Bounds on ground-state properties from bounds on energies

Example 1: silirane, in STO-3G

Silirane (C₂H₆Si, SMILES C1C[SiH2]1, with its heavy atoms numbered from the left). Its nuclei are fixed at these points, in Å:
C1 0 0.767 −0.858
C2 0 −0.767 −0.858
Si 0 0 0.86
H4 −0.892 1.239 −1.244
H5 0.892 1.239 −1.244
H6 0.892 −1.239 −1.244
H7 −0.892 −1.239 −1.244
H8 1.24 0 1.615
H9 −1.24 0 1.615
We keep 18 electrons in 18 localized RHF/STO-3G orbitals, and freeze 14 core electrons. Filled in Hartree–Fock: 1 = σ(C1–C2), 2 = σ(C1–Si), 3 = σ(C1–H4), 4 = σ(C1–H5), 5 = σ(C2–Si), 6 = σ(C2–H6), 7 = σ(C2–H7), 8 = σ(Si–H8), 9 = σ(Si–H9). Empty: 10 = σ*(C1–C2), 11 = σ*(C1–Si), 12 = σ*(C1–H4), 13 = σ*(C1–H5), 14 = σ*(C2–Si), 15 = σ*(C2–H6), 16 = σ*(C2–H7), 17 = σ*(Si–H8), 18 = σ*(Si–H9).

H is the Hamiltonian in these orbitals, defined by its integrals rounded to doubles, and E₀ is its lowest singlet energy, in this finite basis and not the continuum. Energies are in millihartree, measured from the Hartree–Fock energy, rounded to −363.84863 hartree. Hartree–Fock means the solution that our iterations reach, which need not be the lowest. Bounds are proved, rounding errors included, and other numbers are only computed. The bounds are rounded outwards, and the windows between them come from the printed numbers. A solve can stop short of its optimum, usually by under 0.1 millihartree, so two solves of the same program can differ slightly.

A lower bound L comes from a semidefinite program that writes H − L as a sum of squares, plus terms that vanish at this electron number and spin. The P, Q and G conditions supply the squares O†O in which O is a sum of terms a_p a_q (P), of terms a†_p a†_q (Q), or of terms a†_p a_q and a constant (G). The T2′ condition supplies (C + u)†(C + u) + (C + v)(C + v)†, whose three-body parts cancel. Here C is a sum of cubic terms a†_p a_q a_r, and u and v are sums of single annihilators. We use the doublet part of T2′, in which C has spin ½ and is a sum of terms E_pq a_r, where E_pq = a†_p↑ a_q↑ + a†_p↓ a_q↓. The dual program minimizes the energy over one- and two-electron density matrices that give the vanishing terms a zero mean and no allowed square a negative one. No real state need have these relaxed density matrices.

An upper bound comes from a trial state, for which we try two or more choices of orbitals and starting point, suggested by a rough solve with T2′, and keep the most promising. Apart from the bound, we compute the state's second-order perturbation correction, from a random sample of its terms if there are too many to sum. After the rough solve, each solve starts near the trial state's density matrices or from an earlier solution, so a relaxed value that hardly affects the lower bound can stay too close to the trial state's.

A selected-CI trial state of about 1.7 million determinants in localized orbitals gives E₀ ≤ −202.83, and second-order perturbation theory would lower its energy by 0.13. P, Q and G give E₀ ≥ −279.71, so the window between the bounds is 76.88 wide. Adding T2′ gives E₀ ≥ −204.59, a window of 1.76.

To bound the mean of an observable A, let E(λ) be the lowest singlet energy of H + λ(A − m), where m is the trial state's mean, rounded. Every lowest singlet of H has E(λ) ≤ E₀ + λ(⟨A⟩ − m), and E₀ ≤ U = −202.83. So a lower bound L on E(λ) gives ⟨A⟩ ≥ m − (U − L)/λ if λ > 0, and ⟨A⟩ ≤ m + (U − L)/|λ| if λ < 0.

If the window is W at λ = 0 and L falls by χλ²/2, the best |λ| is √(2W/χ), which bounds ⟨A⟩ to within √(2Wχ). We estimate χ as 2σ²/Δ, where σ² is the squared norm of (A − m)ψ and Δ is its mean excitation energy, both within the determinants of the trial state ψ. Each solve also gives the relaxed mean of A, and so that of H itself, which is L − λ(relaxed mean of A − m). At the best λ this equals U. So we raise |λ| if it lies below U, and lower |λ| if it lies above. For each sign we stop when it is near U, when the relaxed mean of A is nearly at the end of its range, or after four tries.

Observable 1 is the kinetic energy of the electrons that aren't frozen, in hartree. Its mean is 21.466 in Hartree–Fock and m = 21.799 in the trial state. The relaxed density matrices give 21.953 with P, Q and G, and 21.809 with T2′. Here σ² = 4.7 and Δ = 1200, so χ ≈ 0.0078.

With P, Q and G, W ≈ 77, so we start at |λ| = 140 and expect ±1.1.
λ | relaxed mean of A | E(λ) ≥ | ⟨A⟩ | relaxed mean of H − U
140 | 20.946 | −333.77 | ≥ m − 130.94/140 ≥ 20.863 | −12
−140 | 23.530 | −403.44 | ≤ m + 200.61/140 ≤ 23.232 | 42
−110 | 23.130 | −357.58 | ≤ m + 154.75/110 ≤ 23.206 | −8
So 20.863 ≤ ⟨A⟩ ≤ 23.206.

With T2′, W ≈ 1.8, so we start at |λ| = 21 and expect ±0.17.
λ | relaxed mean of A | E(λ) ≥ | ⟨A⟩ | relaxed mean of H − U
21 | 21.636 | −206.23 | ≥ m − 3.40/21 ≥ 21.637 | 0.0
−21 | 21.994 | −206.72 | ≤ m + 3.89/21 ≤ 21.985 | 0.2
So 21.637 ≤ ⟨A⟩ ≤ 21.985.

Observable 2 is the net charge of C2, from intrinsic atomic orbitals (built on a minimal ANO-RCC basis), with any outer orbital counted on its own atom. Its mean is −0.385 in Hartree–Fock and m = −0.362 in the trial state. The relaxed density matrices give −0.356 with P, Q and G, and −0.361 with T2′. Here σ² = 1.0 and Δ = 1100, so χ ≈ 0.0018.

With P, Q and G, W ≈ 77, so we start at |λ| = 290 and expect ±0.53.
λ | relaxed mean of A | E(λ) ≥ | ⟨A⟩ | relaxed mean of H − U
290 | −1.013 | −374.18 | ≥ m − 171.35/290 ≥ −0.953 | 17
−290 | 0.340 | −381.56 | ≤ m + 178.73/290 ≤ 0.255 | 25
−250 | 0.242 | −355.46 | ≤ m + 152.63/250 ≤ 0.249 | −2
So −0.953 ≤ ⟨A⟩ ≤ 0.249.

With T2′, W ≈ 1.8, so we start at |λ| = 45 and expect ±0.080.
λ | relaxed mean of A | E(λ) ≥ | ⟨A⟩ | relaxed mean of H − U
45 | −0.468 | −206.97 | ≥ m − 4.14/45 ≥ −0.454 | 0.6
38 | −0.452 | −206.28 | ≥ m − 3.45/38 ≥ −0.453 | 0.0
−45 | −0.253 | −207.06 | ≤ m + 4.23/45 ≤ −0.268 | 0.7
−38 | −0.270 | −206.36 | ≤ m + 3.53/38 ≤ −0.269 | 0.0
So −0.453 ≤ ⟨A⟩ ≤ −0.269.

Observable 3 is the bond order, half the occupation of σ(C2–Si) minus half that of σ*(C2–Si). Its mean is 1.000 in Hartree–Fock and m = 0.955 in the trial state. The relaxed density matrices give 0.939 with P, Q and G, and 0.953 with T2′. Here σ² = 0.069 and Δ = 1200, so χ ≈ 1.2×10⁻⁴.

With P, Q and G, W ≈ 77, so we start at |λ| = 1100 and expect ±0.14.
λ | relaxed mean of A | E(λ) ≥ | ⟨A⟩ | relaxed mean of H − U
1100 | −0.868 | −1397.02 | ≥ m − 1194.19/1100 ≥ −0.131 | 811
290 | 0.799 | −297.66 | ≥ m − 94.83/290 ≥ 0.628 | −50
430 | 0.355 | −342.80 | ≥ m − 139.97/430 ≥ 0.629 | 118
360 | 0.661 | −312.82 | ≥ m − 109.99/360 ≥ 0.649 | −4
−1100 | 0.983 | −296.31 | ≤ m + 93.48/1100 ≤ 1.040 | −63
−2700 | 0.993 | −351.61 | ≤ m + 148.78/2700 ≤ 1.011 | −46
−4400 | 0.997 | −419.98 | ≤ m + 217.15/4400 ≤ 1.005 | −32
−6100 | 0.998 | −491.89 | ≤ m + 289.06/6100 ≤ 1.003 | −27
So 0.649 ≤ ⟨A⟩ ≤ 1.003. The upper end is no news, as A ≤ 1 in any state.

With T2′, W ≈ 1.8, so we start at |λ| = 170 and expect ±0.021.
λ | relaxed mean of A | E(λ) ≥ | ⟨A⟩ | relaxed mean of H − U
170 | 0.913 | −207.71 | ≥ m − 4.88/170 ≥ 0.926 | 2.3
110 | 0.933 | −205.81 | ≥ m − 2.98/110 ≥ 0.927 | −0.6
130 | 0.927 | −206.31 | ≥ m − 3.48/130 ≥ 0.928 | 0.2
−170 | 0.969 | −205.80 | ≤ m + 2.97/170 ≤ 0.973 | −0.6
−210 | 0.9714 | −206.41 | ≤ m + 3.58/210 ≤ 0.973 | −0.1
So 0.928 ≤ ⟨A⟩ ≤ 0.973.

Observable 4 is the ionic weight, the sum of n↑n↓ over the orbitals (σ(C1–C2) ± σ*(C1–C2))/√2, which lie mostly at the bond's two ends. Its mean is 0.500 in Hartree–Fock and m = 0.422 in the trial state. The relaxed density matrices give 0.407 with P, Q and G, and 0.421 with T2′. Here σ² = 0.24 and Δ = 1800, so χ ≈ 2.7×10⁻⁴.

With P, Q and G, W ≈ 77, so we start at |λ| = 760 and expect ±0.20.
λ | relaxed mean of A | E(λ) ≥ | ⟨A⟩ | relaxed mean of H − U
760 | 0.221 | −367.78 | ≥ m − 164.95/760 ≥ 0.204 | −12
−760 | 0.732 | −388.64 | ≤ m + 185.81/760 ≤ 0.667 | 50
−580 | 0.630 | −343.91 | ≤ m + 141.08/580 ≤ 0.666 | −20
−640 | 0.652 | −356.98 | ≤ m + 154.15/640 ≤ 0.663 | −7
So 0.204 ≤ ⟨A⟩ ≤ 0.663.

With T2′, W ≈ 1.8, so we start at |λ| = 120 and expect ±0.031.
λ | relaxed mean of A | E(λ) ≥ | ⟨A⟩ | relaxed mean of H − U
120 | 0.387 | −206.78 | ≥ m − 3.95/120 ≥ 0.389 | 0.2
−120 | 0.457 | −206.62 | ≤ m + 3.79/120 ≤ 0.454 | 0.4
So 0.389 ≤ ⟨A⟩ ≤ 0.454.

Observable 5 is the product S·S′ of the spins in the orbitals (σ(Si–H8) ± σ*(Si–H8))/√2, which lie mostly at the bond's two ends. Its mean is −0.375 in Hartree–Fock and m = −0.448 in the trial state. The relaxed density matrices give −0.462 with P, Q and G, and −0.448 with T2′. Here σ² = 0.14 and Δ = 1400, so χ ≈ 2.0×10⁻⁴.

With P, Q and G, W ≈ 77, so we start at |λ| = 880 and expect ±0.18.
λ | relaxed mean of A | E(λ) ≥ | ⟨A⟩ | relaxed mean of H − U
880 | −0.588 | −350.83 | ≥ m − 148.00/880 ≥ −0.617 | −25
1100 | −0.611 | −384.28 | ≥ m − 181.45/1100 ≥ −0.613 | −2
−880 | −0.168 | −372.69 | ≤ m + 169.86/880 ≤ −0.254 | 77
−600 | −0.300 | −318.59 | ≤ m + 115.76/600 ≤ −0.255 | −27
−700 | −0.276 | −334.53 | ≤ m + 131.70/700 ≤ −0.259 | −11
So −0.613 ≤ ⟨A⟩ ≤ −0.259.

With T2′, W ≈ 1.8, so we start at |λ| = 130 and expect ±0.027.
λ | relaxed mean of A | E(λ) ≥ | ⟨A⟩ | relaxed mean of H − U
130 | −0.472 | −206.18 | ≥ m − 3.35/130 ≥ −0.474 | −0.2
−130 | −0.422 | −206.28 | ≤ m + 3.45/130 ≤ −0.421 | −0.1
So −0.474 ≤ ⟨A⟩ ≤ −0.421.

Example 2: vinylsilane with its C1–H5 bond stretched to 1.25 Å, in STO-3G

The definitions and methods carry over from above, with every symbol now referring to this example.

Vinylsilane (C₂H₆Si, SMILES C=C[SiH3], with its heavy atoms numbered from the left), with its C1–H5 bond stretched from 1.08 to 1.25 Å. Its nuclei are fixed at these points, in Å:
C1 −0.271 −1.756 0
C2 0.517 −0.693 0
Si −0.073 1.093 0
H4 0.11 −2.767 0
H5 −1.516 −1.649 0
H6 1.59 −0.854 0
H7 0.446 1.765 1.195
H8 −1.536 1.131 0
H9 0.446 1.765 −1.195
We keep 18 electrons in 18 localized RHF/STO-3G orbitals, and freeze 14 core electrons. Filled in Hartree–Fock: 1 = σ(C1–C2), 2 = π(C1–C2), 3 = σ(C1–H4), 4 = σ(C1–H5), 5 = σ(C2–Si), 6 = σ(C2–H6), 7 = σ(Si–H7), 8 = σ(Si–H8), 9 = σ(Si–H9). Empty: 10 = σ*(C1–C2), 11 = π*(C1–C2), 12 = σ*(C1–H4), 13 = σ*(C1–H5), 14 = σ*(C2–Si), 15 = σ*(C2–H6), 16 = σ*(Si–H7), 17 = σ*(Si–H8), 18 = σ*(Si–H9).

Energies are in millihartree, measured from the Hartree–Fock energy, rounded to −363.84100 hartree.

A selected-CI trial state of about 1 million determinants in localized orbitals gives E₀ ≤ −222.67, and second-order perturbation theory would lower its energy by 0.14. P, Q and G give E₀ ≥ −296.98, so the window between the bounds is 74.31 wide. Adding T2′ gives E₀ ≥ −224.48, a window of 1.81.

Every lowest singlet of H has E(λ) ≤ E₀ + λ(⟨A⟩ − m), and E₀ ≤ U = −222.67.

Observable 1 is the kinetic energy of the electrons that aren't frozen, in hartree. Its mean is 21.234 in Hartree–Fock and m = 21.583 in the trial state. The relaxed density matrices give 21.734 with P, Q and G, and 21.592 with T2′. Here σ² = 4.2 and Δ = 1200, so χ ≈ 0.0070.

With P, Q and G, W ≈ 74, so we start at |λ| = 150 and expect ±1.0.
λ | relaxed mean of A | E(λ) ≥ | ⟨A⟩ | relaxed mean of H − U
150 | 20.727 | −355.46 | ≥ m − 132.79/150 ≥ 20.697 | −4
−150 | 23.328 | −429.95 | ≤ m + 207.28/150 ≤ 22.965 | 54
−110 | 22.828 | −370.33 | ≤ m + 147.66/110 ≤ 22.926 | −11
So 20.697 ≤ ⟨A⟩ ≤ 22.926.

With T2′, W ≈ 1.8, so we start at |λ| = 23 and expect ±0.16.
λ | relaxed mean of A | E(λ) ≥ | ⟨A⟩ | relaxed mean of H − U
23 | 21.414 | −226.34 | ≥ m − 3.67/23 ≥ 21.423 | 0.2
−23 | 21.783 | −226.85 | ≤ m + 4.18/23 ≤ 21.765 | 0.4
So 21.423 ≤ ⟨A⟩ ≤ 21.765.

Observable 2 is the occupation of π(C1–C2). Its mean is 2.000 in Hartree–Fock and m = 1.890 in the trial state. The relaxed density matrices give 1.870 with P, Q and G, and 1.889 with T2′. Here σ² = 0.18 and Δ = 930, so χ ≈ 3.9×10⁻⁴.

With P, Q and G, W ≈ 74, so we start at |λ| = 620 and expect ±0.24.
λ | relaxed mean of A | E(λ) ≥ | ⟨A⟩ | relaxed mean of H − U
620 | 0.128 | −850.27 | ≥ m − 627.60/620 ≥ 0.877 | 465
210 | 1.576 | −322.96 | ≥ m − 100.29/210 ≥ 1.412 | −34
270 | 1.299 | −349.12 | ≥ m − 126.45/270 ≥ 1.421 | 33
250 | 1.413 | −338.50 | ≥ m − 115.83/250 ≥ 1.426 | 3
−620 | 1.966 | −326.37 | ≤ m + 103.70/620 ≤ 2.058 | −57
−1400 | 1.984 | −393.89 | ≤ m + 171.22/1400 ≤ 2.013 | −40
−2100 | 1.990 | −461.92 | ≤ m + 239.25/2100 ≤ 2.004 | −29
−2800 | 1.993 | −533.11 | ≤ m + 310.44/2800 ≤ 2.001 | −22
So 1.426 ≤ ⟨A⟩ ≤ 2.001. The upper end is no news, as A ≤ 2 in any state.

With T2′, W ≈ 1.8, so we start at |λ| = 96 and expect ±0.037.
λ | relaxed mean of A | E(λ) ≥ | ⟨A⟩ | relaxed mean of H − U
96 | 1.819 | −227.49 | ≥ m − 4.82/96 ≥ 1.839 | 2.0
63 | 1.850 | −225.67 | ≥ m − 3.00/63 ≥ 1.842 | −0.5
71 | 1.843 | −226.02 | ≥ m − 3.35/71 ≥ 1.842 | 0.0
−96 | 1.923 | −226.18 | ≤ m + 3.51/96 ≤ 1.927 | −0.3
So 1.842 ≤ ⟨A⟩ ≤ 1.927.

Observable 3 is the probability n↑n↓ that π(C1–C2) holds two electrons. Its mean is 1.000 in Hartree–Fock and m = 0.934 in the trial state. The relaxed density matrices give 0.917 with P, Q and G, and 0.933 with T2′. Here σ² = 0.062 and Δ = 1100, so χ ≈ 1.1×10⁻⁴.

With P, Q and G, W ≈ 74, so we start at |λ| = 1200 and expect ±0.13.
λ | relaxed mean of A | E(λ) ≥ | ⟨A⟩ | relaxed mean of H − U
1200 | 0.001 | −1119.80 | ≥ m − 897.13/1200 ≥ 0.186 | 222
560 | 0.015 | −524.57 | ≥ m − 301.90/560 ≥ 0.394 | 213
270 | 0.667 | −319.21 | ≥ m − 96.54/270 ≥ 0.576 | −24
320 | 0.513 | −336.69 | ≥ m − 114.02/320 ≥ 0.577 | 21
−1200 | 0.982 | −335.85 | ≤ m + 113.18/1200 ≤ 1.029 | −56
−2500 | 0.991 | −405.17 | ≤ m + 182.50/2500 ≤ 1.007 | −40
−3800 | 0.994 | −481.66 | ≤ m + 258.99/3800 ≤ 1.003 | −31
−5000 | 0.996 | −555.30 | ≤ m + 332.63/5000 ≤ 1.001 | −23
So 0.577 ≤ ⟨A⟩ ≤ 1.001. The upper end is no news, as A ≤ 1 in any state.

With T2′, W ≈ 1.8, so we start at |λ| = 180 and expect ±0.020.
λ | relaxed mean of A | E(λ) ≥ | ⟨A⟩ | relaxed mean of H − U
180 | 0.893 | −227.84 | ≥ m − 5.17/180 ≥ 0.905 | 2.2
120 | 0.910 | −225.92 | ≥ m − 3.25/120 ≥ 0.906 | −0.4
−180 | 0.952 | −226.18 | ≤ m + 3.51/180 ≤ 0.954 | −0.3
So 0.906 ≤ ⟨A⟩ ≤ 0.954.

Observable 4 is the number of electrons in the orbitals that Hartree–Fock leaves empty. Its mean is 0.000 in Hartree–Fock and m = 0.318 in the trial state. The relaxed density matrices give 0.417 with P, Q and G, and 0.325 with T2′. Here σ² = 0.62 and Δ = 1400, so χ ≈ 8.9×10⁻⁴.

With P, Q and G, W ≈ 74, so we start at |λ| = 410 and expect ±0.36.
λ | relaxed mean of A | E(λ) ≥ | ⟨A⟩ | relaxed mean of H − U
410 | 0.160 | −322.61 | ≥ m − 99.94/410 ≥ 0.074 | −35
580 | 0.121 | −353.01 | ≥ m − 130.34/580 ≥ 0.093 | −16
660 | 0.108 | −369.27 | ≥ m − 146.60/660 ≥ 0.095 | −8
−410 | 3.109 | −705.80 | ≤ m + 483.13/410 ≤ 1.497 | 661
−120 | 0.657 | −321.49 | ≤ m + 98.82/120 ≤ 1.142 | −58
−200 | 0.979 | −360.14 | ≤ m + 137.47/200 ≤ 1.006 | −5
So 0.095 ≤ ⟨A⟩ ≤ 1.006.

With T2′, W ≈ 1.8, so we start at |λ| = 64 and expect ±0.057.
λ | relaxed mean of A | E(λ) ≥ | ⟨A⟩ | relaxed mean of H − U
64 | 0.265 | −226.08 | ≥ m − 3.41/64 ≥ 0.264 | 0.0
−64 | 0.412 | −227.51 | ≤ m + 4.84/64 ≤ 0.394 | 1.2
−48 | 0.387 | −226.21 | ≤ m + 3.54/48 ≤ 0.392 | −0.2
So 0.264 ≤ ⟨A⟩ ≤ 0.392.

Observable 5 is the net charge of Si, from intrinsic atomic orbitals (built on a minimal ANO-RCC basis), with any outer orbital counted on its own atom. Its mean is 0.653 in Hartree–Fock and m = 0.603 in the trial state. The relaxed density matrices give 0.584 with P, Q and G, and 0.602 with T2′. Here σ² = 1.4 and Δ = 880, so χ ≈ 0.0032.

With P, Q and G, W ≈ 74, so we start at |λ| = 220 and expect ±0.69.
λ | relaxed mean of A | E(λ) ≥ | ⟨A⟩ | relaxed mean of H − U
220 | −0.140 | −380.50 | ≥ m − 157.83/220 ≥ −0.115 | 6
−220 | 1.288 | −370.85 | ≤ m + 148.18/220 ≤ 1.277 | 3
So −0.115 ≤ ⟨A⟩ ≤ 1.277.

With T2′, W ≈ 1.8, so we start at |λ| = 34 and expect ±0.11.
λ | relaxed mean of A | E(λ) ≥ | ⟨A⟩ | relaxed mean of H − U
34 | 0.488 | −226.45 | ≥ m − 3.78/34 ≥ 0.491 | 0.1
−34 | 0.716 | −226.39 | ≤ m + 3.72/34 ≤ 0.713 | 0.1
So 0.491 ≤ ⟨A⟩ ≤ 0.713.

Observable 6 is the ionic weight, the sum of n↑n↓ over the orbitals (π(C1–C2) ± π*(C1–C2))/√2, which lie mostly at the bond's two ends. Its mean is 0.500 in Hartree–Fock and m = 0.303 in the trial state. The relaxed density matrices give 0.303 with P, Q and G, and 0.303 with T2′. Here σ² = 0.21 and Δ = 700, so χ ≈ 6.0×10⁻⁴.

With P, Q and G, W ≈ 74, so we start at |λ| = 500 and expect ±0.30.
λ | relaxed mean of A | E(λ) ≥ | ⟨A⟩ | relaxed mean of H − U
500 | 0.104 | −358.29 | ≥ m − 135.62/500 ≥ 0.031 | −36
720 | 0.073 | −405.74 | ≥ m − 183.07/720 ≥ 0.048 | −17
830 | 0.061 | −431.74 | ≥ m − 209.07/830 ≥ 0.051 | −8
−500 | 1.016 | −432.82 | ≤ m + 210.15/500 ≤ 0.724 | 146
−270 | 0.569 | −334.63 | ≤ m + 111.96/270 ≤ 0.718 | −40
−350 | 0.650 | −358.96 | ≤ m + 136.29/350 ≤ 0.693 | −15
So 0.051 ≤ ⟨A⟩ ≤ 0.693.

With T2′, W ≈ 1.8, so we start at |λ| = 77 and expect ±0.046.
λ | relaxed mean of A | E(λ) ≥ | ⟨A⟩ | relaxed mean of H − U
77 | 0.257 | −226.29 | ≥ m − 3.62/77 ≥ 0.255 | −0.1
−77 | 0.355 | −226.44 | ≤ m + 3.77/77 ≤ 0.352 | 0.2
So 0.255 ≤ ⟨A⟩ ≤ 0.352.

Example 3: cyclobutanone with its O–C2 bond stretched to 1.80 Å, in STO-3G

The definitions and methods carry over from above, with every symbol now referring to this example.

Cyclobutanone (C₄H₆O, SMILES O=C1CCC1, with its heavy atoms numbered from the left), with its O–C2 bond stretched from 1.20 to 1.80 Å. Its nuclei are fixed at these points, in Å:
O 0 0 −2.342
C2 0 0 −0.542
C3 0 −1.091 0.507
C4 0 0 1.593
C5 0 1.091 0.507
H6 0.882 −1.728 0.476
H7 −0.882 −1.728 0.476
H8 −0.885 0 2.225
H9 0.885 0 2.225
H10 −0.882 1.728 0.476
H11 0.882 1.728 0.476
We keep 28 electrons in 26 localized RHF/STO-3G orbitals, and freeze 10 core electrons. Filled in Hartree–Fock: 1 = s(O), 2 = py(O), 3 = px(O), 4 = σ(O–C2), 5 = σ(C2–C3), 6 = σ(C2–C5), 7 = σ(C3–C4), 8 = σ(C3–H6), 9 = σ(C3–H7), 10 = σ(C4–C5), 11 = σ(C4–H8), 12 = σ(C4–H9), 13 = σ(C5–H10), 14 = σ(C5–H11). Empty: 15 = σ*(O–C2), 16 = px(C2), 17 = σ*(C2–C3), 18 = σ*(C2–C5), 19 = σ*(C3–C4), 20 = σ*(C3–H6), 21 = σ*(C3–H7), 22 = σ*(C4–C5), 23 = σ*(C4–H8), 24 = σ*(C4–H9), 25 = σ*(C5–H10), 26 = σ*(C5–H11).

Energies are in millihartree, measured from the Hartree–Fock energy, rounded to −226.69772 hartree.

A selected-CI trial state of about 500,000 determinants in localized orbitals gives E₀ ≤ −423.14, and second-order perturbation theory would lower its energy by 5.9. P, Q and G give E₀ ≥ −569.81, so the window between the bounds is 146.67 wide. Adding T2′ gives E₀ ≥ −436.91, a window of 13.77.

Every lowest singlet of H has E(λ) ≤ E₀ + λ(⟨A⟩ − m), and E₀ ≤ U = −423.14.

Observable 1 is the kinetic energy of the electrons that aren't frozen, in hartree. Its mean is 43.072 in Hartree–Fock and m = 42.978 in the trial state. The relaxed density matrices give 43.248 with P, Q and G, and 43.038 with T2′. Here σ² = 6.6 and Δ = 1400, so χ ≈ 0.0094.

With P, Q and G, W ≈ 150, so we start at |λ| = 180 and expect ±1.7.
λ | relaxed mean of A | E(λ) ≥ | ⟨A⟩ | relaxed mean of H − U
180 | 41.422 | −699.48 | ≥ m − 276.34/180 ≥ 41.442 | 4
−180 | 46.484 | −880.50 | ≤ m + 457.36/180 ≤ 45.519 | 174
−120 | 45.183 | −710.51 | ≤ m + 287.37/120 ≤ 45.373 | −23
So 41.442 ≤ ⟨A⟩ ≤ 45.373.

With T2′, W ≈ 14, so we start at |λ| = 55 and expect ±0.51.
λ | relaxed mean of A | E(λ) ≥ | ⟨A⟩ | relaxed mean of H − U
55 | 42.413 | −451.28 | ≥ m − 28.14/55 ≥ 42.466 | 3
−55 | 43.782 | −460.01 | ≤ m + 36.87/55 ≤ 43.649 | 7
−44 | 43.623 | −452.07 | ≤ m + 28.93/44 ≤ 43.636 | −1
So 42.466 ≤ ⟨A⟩ ≤ 43.636.

Observable 2 is the occupation of σ(C2–C5). Its mean is 2.000 in Hartree–Fock and m = 1.958 in the trial state. The relaxed density matrices give 1.934 with P, Q and G, and 1.952 with T2′. Here σ² = 0.055 and Δ = 1500, so χ ≈ 7.3×10⁻⁵.

With P, Q and G, W ≈ 150, so we start at |λ| = 2000 and expect ±0.15.
λ | relaxed mean of A | E(λ) ≥ | ⟨A⟩ | relaxed mean of H − U
2000 | 0.044 | −3277.43 | ≥ m − 2854.29/2000 ≥ 0.530 | 974
660 | 0.658 | −853.94 | ≥ m − 430.80/660 ≥ 1.305 | 427
320 | 1.731 | −596.56 | ≥ m − 173.42/320 ≥ 1.416 | −101
450 | 1.303 | −651.23 | ≥ m − 228.09/450 ≥ 1.451 | 67
−2000 | 1.991 | −606.34 | ≤ m + 183.20/2000 ≤ 2.050 | −117
−4900 | 1.997 | −713.98 | ≤ m + 290.84/4900 ≤ 2.018 | −100
−9100 | 1.999 | −883.94 | ≤ m + 460.80/9100 ≤ 2.009 | −88
So 1.451 ≤ ⟨A⟩ ≤ 2.009. The upper end is no news, as A ≤ 2 in any state.

With T2′, W ≈ 14, so we start at |λ| = 620 and expect ±0.045.
λ | relaxed mean of A | E(λ) ≥ | ⟨A⟩ | relaxed mean of H − U
620 | 0.750 | −649.14 | ≥ m − 226.00/620 ≥ 1.593 | 523
83 | 1.940 | −437.92 | ≥ m − 14.78/83 ≥ 1.779 | −13
220 | 1.903 | −442.59 | ≥ m − 19.45/220 ≥ 1.869 | −7
270 | 1.877 | −445.94 | ≥ m − 22.80/270 ≥ 1.873 | −1
−620 | 1.983 | −445.51 | ≤ m + 22.37/620 ≤ 1.995 | −7
−920 | 1.988 | −453.78 | ≤ m + 30.64/920 ≤ 1.992 | −3
−1100 | 1.990 | −459.31 | ≤ m + 36.17/1100 ≤ 1.991 | −1
So 1.873 ≤ ⟨A⟩ ≤ 1.991.

Observable 3 is the number of electrons in the orbitals that Hartree–Fock leaves empty. Its mean is 0.000 in Hartree–Fock and m = 1.203 in the trial state. The relaxed density matrices give 1.368 with P, Q and G, and 1.249 with T2′. Here σ² = 1.1 and Δ = 1200, so χ ≈ 0.0018.

With P, Q and G, W ≈ 150, so we start at |λ| = 410 and expect ±0.73.
λ | relaxed mean of A | E(λ) ≥ | ⟨A⟩ | relaxed mean of H − U
410 | 0.281 | −801.57 | ≥ m − 378.43/410 ≥ 0.280 | 0
−410 | 4.907 | −1404.86 | ≤ m + 981.72/410 ≤ 3.598 | 537
−180 | 3.193 | −731.09 | ≤ m + 307.95/180 ≤ 2.914 | 50
−160 | 2.852 | −694.51 | ≤ m + 271.37/160 ≤ 2.900 | −8
So 0.280 ≤ ⟨A⟩ ≤ 2.900.

With T2′, W ≈ 14, so we start at |λ| = 120 and expect ±0.22.
λ | relaxed mean of A | E(λ) ≥ | ⟨A⟩ | relaxed mean of H − U
120 | 0.666 | −467.00 | ≥ m − 43.86/120 ≥ 0.837 | 21
73 | 0.886 | −446.71 | ≥ m − 23.57/73 ≥ 0.880 | 0
−120 | 1.962 | −481.98 | ≤ m + 58.84/120 ≤ 1.694 | 32
−62 | 1.559 | −449.10 | ≤ m + 25.96/62 ≤ 1.622 | −4
−72 | 1.622 | −452.93 | ≤ m + 29.79/72 ≤ 1.617 | 0
So 0.880 ≤ ⟨A⟩ ≤ 1.617.

Observable 4 is the net charge of C5, from intrinsic atomic orbitals (built on a minimal ANO-RCC basis), with any outer orbital counted on its own atom. Its mean is −0.209 in Hartree–Fock and m = −0.182 in the trial state. The relaxed density matrices give −0.176 with P, Q and G, and −0.179 with T2′. Here σ² = 1.4 and Δ = 1300, so χ ≈ 0.0022.

With P, Q and G, W ≈ 150, so we start at |λ| = 370 and expect ±0.81.
λ | relaxed mean of A | E(λ) ≥ | ⟨A⟩ | relaxed mean of H − U
370 | −0.997 | −721.20 | ≥ m − 298.06/370 ≥ −0.988 | 3
−370 | 0.689 | −731.02 | ≤ m + 307.88/370 ≤ 0.651 | 14
So −0.988 ≤ ⟨A⟩ ≤ 0.651.

With T2′, W ≈ 14, so we start at |λ| = 110 and expect ±0.25.
λ | relaxed mean of A | E(λ) ≥ | ⟨A⟩ | relaxed mean of H − U
110 | −0.436 | −450.75 | ≥ m − 27.61/110 ≥ −0.433 | 0
−110 | 0.083 | −451.57 | ≤ m + 28.43/110 ≤ 0.077 | 1
So −0.433 ≤ ⟨A⟩ ≤ 0.077.

Observable 5 is the probability n↑n↓ that px(O) holds two electrons. Its mean is 1.000 in Hartree–Fock and m = 0.395 in the trial state. The relaxed density matrices give 0.445 with P, Q and G, and 0.397 with T2′. Here σ² = 0.24 and Δ = 370, so χ ≈ 0.0013.

With P, Q and G, W ≈ 150, so we start at |λ| = 480 and expect ±0.62.
λ | relaxed mean of A | E(λ) ≥ | ⟨A⟩ | relaxed mean of H − U
480 | 0.023 | −700.75 | ≥ m − 277.61/480 ≥ −0.184 | −99
900 | 0.007 | −861.49 | ≥ m − 438.35/900 ≥ −0.093 | −89
1500 | 0.002 | −1096.03 | ≥ m − 672.89/1500 ≥ −0.054 | −83
2400 | 0.001 | −1450.10 | ≥ m − 1026.96/2400 ≥ −0.033 | −81
−480 | 0.986 | −826.04 | ≤ m + 402.90/480 ≤ 1.235 | −119
−1200 | 0.994 | −1255.12 | ≤ m + 831.98/1200 ≤ 1.089 | −113
−2700 | 0.998 | −2157.00 | ≤ m + 1733.86/2700 ≤ 1.038 | −106
−5600 | 0.999 | −3907.67 | ≤ m + 3484.53/5600 ≤ 1.018 | −102
So −0.033 ≤ ⟨A⟩ ≤ 1.018. The lower end is no news, as A ≥ 0 in any state. The upper end is no news, as A ≤ 1 in any state.

With T2′, W ≈ 14, so we start at |λ| = 150 and expect ±0.19.
λ | relaxed mean of A | E(λ) ≥ | ⟨A⟩ | relaxed mean of H − U
150 | 0.183 | −455.00 | ≥ m − 31.86/150 ≥ 0.182 | 0
−150 | 0.974 | −500.17 | ≤ m + 77.03/150 ≤ 0.909 | 10
−110 | 0.970 | −477.11 | ≤ m + 53.97/110 ≤ 0.886 | 9
−84 | 0.964 | −462.21 | ≤ m + 39.07/84 ≤ 0.861 | 9
−65 | 0.950 | −451.41 | ≤ m + 28.27/65 ≤ 0.830 | 8
So 0.182 ≤ ⟨A⟩ ≤ 0.830.

Observable 6 is the product S·S′ of the spins in the orbitals (σ(C2–C5) ± σ*(C2–C5))/√2, which lie mostly at the bond's two ends. Its mean is −0.375 in Hartree–Fock and m = −0.420 in the trial state. The relaxed density matrices give −0.437 with P, Q and G, and −0.418 with T2′. Here σ² = 0.14 and Δ = 1900, so χ ≈ 1.5×10⁻⁴.

With P, Q and G, W ≈ 150, so we start at |λ| = 1400 and expect ±0.21.
λ | relaxed mean of A | E(λ) ≥ | ⟨A⟩ | relaxed mean of H − U
1400 | −0.603 | −728.66 | ≥ m − 305.52/1400 ≥ −0.639 | −49
1800 | −0.630 | −807.63 | ≥ m − 384.49/1800 ≥ −0.634 | −6
−1400 | 0.165 | −916.89 | ≤ m + 493.75/1400 ≤ −0.067 | 325
−750 | −0.219 | −639.86 | ≤ m + 216.72/750 ≤ −0.131 | −66
−930 | −0.106 | −684.34 | ≤ m + 261.20/930 ≤ −0.139 | 31
So −0.634 ≤ ⟨A⟩ ≤ −0.139.

With T2′, W ≈ 14, so we start at |λ| = 430 and expect ±0.065.
λ | relaxed mean of A | E(λ) ≥ | ⟨A⟩ | relaxed mean of H − U
430 | −0.486 | −451.02 | ≥ m − 27.88/430 ≥ −0.485 | 0
−430 | −0.338 | −454.64 | ≤ m + 31.50/430 ≤ −0.346 | 4
−380 | −0.347 | −450.73 | ≤ m + 27.59/380 ≤ −0.347 | 0
So −0.485 ≤ ⟨A⟩ ≤ −0.347.